The ground-state spin of spins 3/2 on an octagonal antiprism

All 16 sites have spin s = 3/2. H = Σ J Sᵢ·Sⱼ over 32 bonds:
J = 1 on the path 1–2–…–16, 1–8, 1–9, 1–10, 2–10, 2–11, 3–11, 3–12, 4–12, 4–13, 5–13, 5–14, 6–14, 6–15, 7–15, 7–16, 8–16, 9–16
Without diagonalizing, which total spin from 0 to 24 has the least energy E(S)? M is the total Sᶻ.

Bounds are rounded outwards (lower ones down, upper ones up). Differences and the percentage come from the printed bounds.

Lieb–Mattis fails on the loop 1–2–10–1, with its 3 antiferromagnetic bonds. A best collinear state turns 2, 4, 6, 8, 9, 11, 13, 15 down and frustrates 1–10, 2–11, 3–12, 4–13, 5–14, 6–15, 7–16, 8–9, for an energy −72 + 2×18 = −36 and |M| = 0. A matrix-product state certifies E(0) ≤ −48.935. Any sector with a lower bound above that is out.

Split H − 5.75M into solvable pieces and their symmetry images, whose minima add up to a lower bound. S(A) sums the spins on the sites A, and a ⊗ b → c gives the sizes of two spins and of their sum. M′ is a piece's own M:
  0.5 S₁·S₂ − M′ is least at 3/2 ⊗ 3/2 → 1: 0.5×(−2.75) − 1×1 = −2.375 [16 images]
  0.25 S(1,2,10)² − 1.25M′ is least at spin 3/2: 0.25×3.75 − 1.25×(3/2) = −0.9375 [16 images]
Bonds in several pieces get their full J: 2×0.5 = 1 on 1–2, 1–9 (and bonds equivalent by symmetry). The pieces' fields total 3×1.25 + 2×1 = 5.75 on every site. Subtract the squares' s(s+1) terms, 45. The sum is −16×2.375 − 16×0.9375 − 45 = −98, so at M = S, E(S) ≥ −98 + 5.75S. That reaches −48.935 at S ≈ 8.53, and excludes S ≥ 9.

A moment bound minimizes ⟨H⟩ requiring only ⟨O†O⟩ ≥ 0 for spin polynomials O of a given degree (at degree 3, scalars and vectors on connected sites), and that S² acts as S(S+1) in the moments used. Optimality adds two facts about a sector's lowest state: ⟨[H, Sᵢ·Sⱼ×Sₖ]⟩ = 0, and ⟨[O, [H, O]]⟩ ≥ 0 for O = Σ c Sᵢ·Sⱼ. Certified bounds on E(S) (costs are for S = 0), with a dash where one wasn't run:
S | multiplets | degree 1 (8 moments, <0.1 s) ≥ | degree 2 (284, 0.4 s) ≥ | + optimality (284, 0.6 s) ≥ | + degree 3 (1345, 5 s) ≥ | trial ≤
0 | 8,976,188 | −65.388 | −50.675 | −50.364 | −49.529 | −48.935
1 | 2.6×10⁷ | −65.002 | −50.294 | −49.982 | −49.194 | −48.458
2 | 3.9×10⁷ | −64.229 | −49.505 | −49.188 | −48.424 | –
3 | 4.8×10⁷ | −63.071 | −48.301 | – | – | –
4 | 5.1×10⁷ | −61.526 | −46.676 | – | – | –
5 | 4.9×10⁷ | −59.595 | −44.631 | – | – | –
6 | 4.3×10⁷ | −57.277 | −42.169 | – | – | –
7 | 3.6×10⁷ | −54.574 | −39.288 | – | – | –
8 | 2.8×10⁷ | −51.484 | −35.983 | – | – | –
The spins not listed are already excluded.

Degree 1 removes none; degree 2 removes S = 3 to 8; optimality removes none; degree 3 removes S = 2. E(0) is enclosed to 0.594 (1.2% of 48.935). The bounds don't decide between S = 0 and 1. The trial energy for S = 1 is 0.477 above that for 0, and E(1) is enclosed to 0.736.

Uncertified, symmetrized ⟨Sᵢ·Sⱼ⟩ at S = 0 in the last relaxation (trial state in brackets), for one bond of each symmetry class: −2.21 (−2.08) on 1–2, −0.88 (−0.98) on 1–9.